Random isotopes in a harmonic striped square lattice: the zero-point energy

Atoms of mass 1 on the infinite striped square lattice (rows of A sites alternate with rows of B sites) have one displacement x each. An A site (1/2 of all) has 2 AA bonds and 2 AB bonds, and a B site has 2 AB bonds and 2 BB bonds. A bond costs ½K(x_i − x_j)², with K = 2 (AA), 1 (AB) and 2 (BB). Independently, with probability 1/4, each B atom has its mass multiplied by 4.
Bound the quantum ground-state energy per atom, e, with ħ = 1.

Bounds and ranges, including those in percent, are rounded outwards (lower ends down, upper ends up). Gaps and other percentages come from the printed bounds.

Let ξ = 1 or 1/4 be the factor on a B atom's inverse mass, so that ξ_k = ⟨ξᵏ⟩ = 13/16, 49/64, 193/256, 769/1024. With D the force-constant matrix in mass-weighted coordinates, e = ½ tr √D per atom. This is 1.16810 to 1.16815 if every ξ = 1, and 0.87761 to 0.87770 if every ξ = 1/4. It is jointly concave in the ξ's and, as a trace norm, jointly convex in their square roots. By Jensen's inequality, the uniform crystal with ξ = 13/16 gives e ≤ 1.1106, and that with ξ = 49/64 = ⟨√ξ⟩² gives e ≥ 1.0951. With Φ the force constants, D has the spectrum of D′ = √Φ M⁻¹ √Φ, which is linear in the ξ's. Raising one ξ lowers D′^(−1/2), and with it the slope of e in any other, so e is also concave in the probability. Two pure domains thus give e ≥ 3/4 × 1.16810 + 1/4 × 0.87761 ≥ 1.0954.

At most μ₀ = 1 mode per atom can have ω > 0. The moments μ_k = tr Dᵏ per atom are sums over closed walks on the atoms. Staying has the weight 6/m on A and 6/m on B, and stepping along a bond −K/m. Using one B atom j times brings a factor ξ_j:
μ₁ = 3 + 3ξ₁ = 87/16
μ₂ = 22 + 2ξ₁ + 18ξ₂ + 4ξ₁² = 2563/64
μ₃ = 180 + 18ξ₁ + 18ξ₂ + 108ξ₃ + 72ξ₁ξ₂ = 42831/128
μ₄ = 1560 + 176ξ₁ + 148ξ₂ + 34ξ₁² + 144ξ₃ + 32ξ₁ξ₂ + 648ξ₄ + 576ξ₁ξ₃ + 304ξ₂² + 32ξ₁²ξ₂ = 1536543/512

Now 2e sums ω over the modes, and μ_k sums ω²ᵏ. By Hölder's inequality, e ≤ ½√(μ₀μ₁) ≤ 1.1660 and e ≥ ½√(μ₁³/μ₂) ≥ 1.0018. Polynomials that are nonnegative for ω ≥ 0 and have no odd power beyond ω, summed over the modes, do better:
(ω − 1.5)²(ω − 3)²(ω² + 9ω + 24.75) = ω⁶ − 27ω⁴ + 379.6875ω² − 820.125ω + 501.1875 ≥ 0, so 1640.25e ≤ 501.1875μ₀ + 379.6875μ₁ − 27μ₂ + μ₃, or e ≤ 1.1091.
ω(ω − 2)²(ω − 3)²(31ω³ + 310ω² + 1111ω + 1500) = 31ω⁸ − 842ω⁶ + 8623ω⁴ − 50004ω² + 54000ω ≥ 0, so 108000e ≥ 50004μ₁ − 8623μ₂ + 842μ₃ − 31μ₄, or e ≥ 1.0674.

Such polynomials with n double roots need the moments up to μ_2n, and the best roots are Gauss nodes. The moments are exact, from an expansion in the fluctuations of ξ with the listed number of terms.
n | μ_2n/μ_(2n−1) | terms | e ≥ | e ≤ | gap/upper bound | seconds from n − 1 to n
2 | 8.97 | 176 | 1.068 | 1.109 | 3.7% | 0.002
3 | 9.71 | 666 | 1.0845 | 1.1007 | 1.5% | 0.004
4 | 10.1 | 2291 | 1.0904 | 1.0983 | 0.72% | 0.007
5 | 10.4 | 7509 | 1.0930 | 1.0975 | 0.41% | 0.02
6 | 10.6 | 23983 | 1.09433 | 1.09700 | 0.24% | 0.05
8 | 10.9 | 231874 | 1.09542 | 1.09665 | 0.11% | 0.6
10 | 11.1 | 2156824 | 1.09585 | 1.09651 | 0.060% | 8
In all, 1.09585 ≤ e ≤ 1.09651.

The random mixture lies 0.02% to 0.10% above two pure domains, so zero-point motion strictly favours demixing. At other probabilities, with n = 9 or the domains for the lower bound:
probability | μ₁ | μ₂ | e ≥ | e ≤ | excess over domains
0.1 | 5.775 | 43.585 | 1.13905 (domains) | 1.13967 | at most 0.055%
0.5 | 4.875 | 34.375 | 1.02317 | 1.02425 | 0.02% to 0.14%
0.75 | 4.3125 | 28.984375 | 0.95023 (domains) | 0.95138 | at most 0.13%
0.9 | 3.975 | 25.885 | 0.90665 (domains) | 0.90740 | at most 0.082%